How low can the lattice energy of rigid-ion Sc₂Ti₂O₇ be, over all crystal structures?

Ions are modelled as classical hard spheres with central point charges: Sc³⁺ of radius 0.75 Å, Ti⁴⁺ of radius 0.6 Å and O²⁻ of radius 1.4 Å. Two ions that don't overlap have the energy Z_i Z_j/r, with r in Å, so the unit is e²/(4πε₀ Å), about 14.4 eV. The radii only define a model, which needn't reproduce a real compound. Bound E₀, the infimum of the Ewald energy per formula unit over all periodic arrangements with the composition Sc₂Ti₂O₇, at any density and with any cell.

Bounds are rounded outwards (lower ones down, upper ones up), and the separate crystals' energies up. Gaps come from the printed bounds, as does the final percentage saved, which is rounded up.

Onsager spreads each charge over its ion's surface. By Newton's theorem no pair energy changes, and the total with the self-energies Z²/(2R) is a nonnegative field energy. So E₀ ≥ −(18/0.75 + 32/0.6 + 28/1.4)/2 ≈ −(24 + 53.3333 + 20)/2 ≥ −48.7. Shells of like sign may overlap, since that only lowers their repulsion. So the cations' shells can grow by δ if the anions' shrink by δ. The best δ solves 18/(0.75 + δ)² + 32/(0.6 + δ)² = 28/(1.4 − δ)², and δ = 0.52 gives E₀ ≥ −(18/1.27 + 32/1.12 + 28/0.88)/2 ≈ −(14.1732 + 28.5714 + 31.8182)/2 ≥ −37.29.

The contact distances are Sc–Sc 1.5, Sc–Ti 1.35, Sc–O 2.15, Ti–Ti 1.2, Ti–O 2, O–O 2.8, and the radius ratios are 0.54 and 0.43. Each structure type (or its antitype) below has its free parameters tuned within a range and is shrunk until ions touch. Only the nearest shells are listed.
type | O around Sc | O around Ti | touching, to 0.5% | volume (Å³) | E, at most
pyrochlore | 2 at 2.30, 6 at 2.72 | 6 at 2.00, 6 at 3.84 | Ti–O, O–O | 150 | −29.56
The first is Fd-3m (origin choice 1) with a = 10.62, Sc at (5/8, 5/8, 5/8), Ti at (1/8, 1/8, 1/8), O at (0.19, 0, 0) and (1/2, 1/2, 1/2). Separate crystals, Sc₂O₃ (corundum type, −11.62) + 2 TiO₂ (rutile type, −9.53 each), give −30.68, which is lower.
The pyrochlore type lies 7.73 above the better smearing bound. No shells overlap in it, so all of that is field energy.

More generally, replace each pair energy by a smooth h_ij(r) that is no larger beyond contact. If the matrix of Fourier transforms ĥ_ij(k) is positive semidefinite, the sum of h over all pairs and self-pairs is a sum of squares over k, so E₀ ≥ −[2h_ScSc(0) + 2h_TiTi(0) + 7h_OO(0)]/2. A semidefinite program takes h_ij as a Gaussian-smoothed pair energy plus a polynomial in r² times a Gaussian, and interval arithmetic verifies it. Its dual is the relaxed optimum, a set of neighbour shells (uncertified, and counted only above 0.02 neighbours) that no crystal need have. Gaps are relative to the best lattice energy found.
method | O touching Sc | O touching Ti | h_ScSc(0), h_TiTi(0), h_OO(0) | lower bound | gap | seconds (per Gaussian width)
ionic radii | – | – | 12.000, 26.667, 2.857 | −48.7 | 59% | –
shifted radii | – | – | 7.087, 14.286, 4.545 | −37.29 | 22% | –
degree 3 | 5.73 | 8.61 | 5.547, 10.843, 4.652 | −32.68 | 6.5% | 0.5
degree 7 | 5.46 | 7.63 | 5.403, 10.573, 4.523 | −31.81 | 3.7% | 0.96
degree 15 | 5.44 | 7.49 | 5.421, 10.607, 4.487 | −31.74 | 3.5% | 1.2
degree 23 | 5.44 | 7.49 | 5.421, 10.608, 4.486 | −31.73 | 3.4% | 2.6
So −31.73 ≤ E₀ ≤ −30.68.

nearest shells | relaxed optimum | pyrochlore type
Sc around Sc | 9.09 at 3.63, 1.74 at 5.80 | 6 at 3.75, 12 at 6.50
Ti around Sc | 2.84 at 3.49, 11.6 at 5.65 | 6 at 3.75, 6 at 5.31
O around Sc | 5.44 at 2.15, 10.8 at 3.80 | 2 at 2.30, 6 at 2.72
Ti around Ti | 10.8 at 3.34, 1.1 at 4.05 | 6 at 3.75, 12 at 6.50
O around Ti | 7.49 at 2.00, 16.9 at 3.65 | 6 at 2.00, 6 at 3.84
O around O | 12.2 at 2.80, 11 at 4.20 | 3.43 at 2.80, 3.43 at 2.85
Without the hard cores between like charges, the bound falls to −33.34, and the optimum has O–O pairs at 2.32.

So forming Sc₂Ti₂O₇ from the separate crystals above can save at most 3.5% of their lattice energy.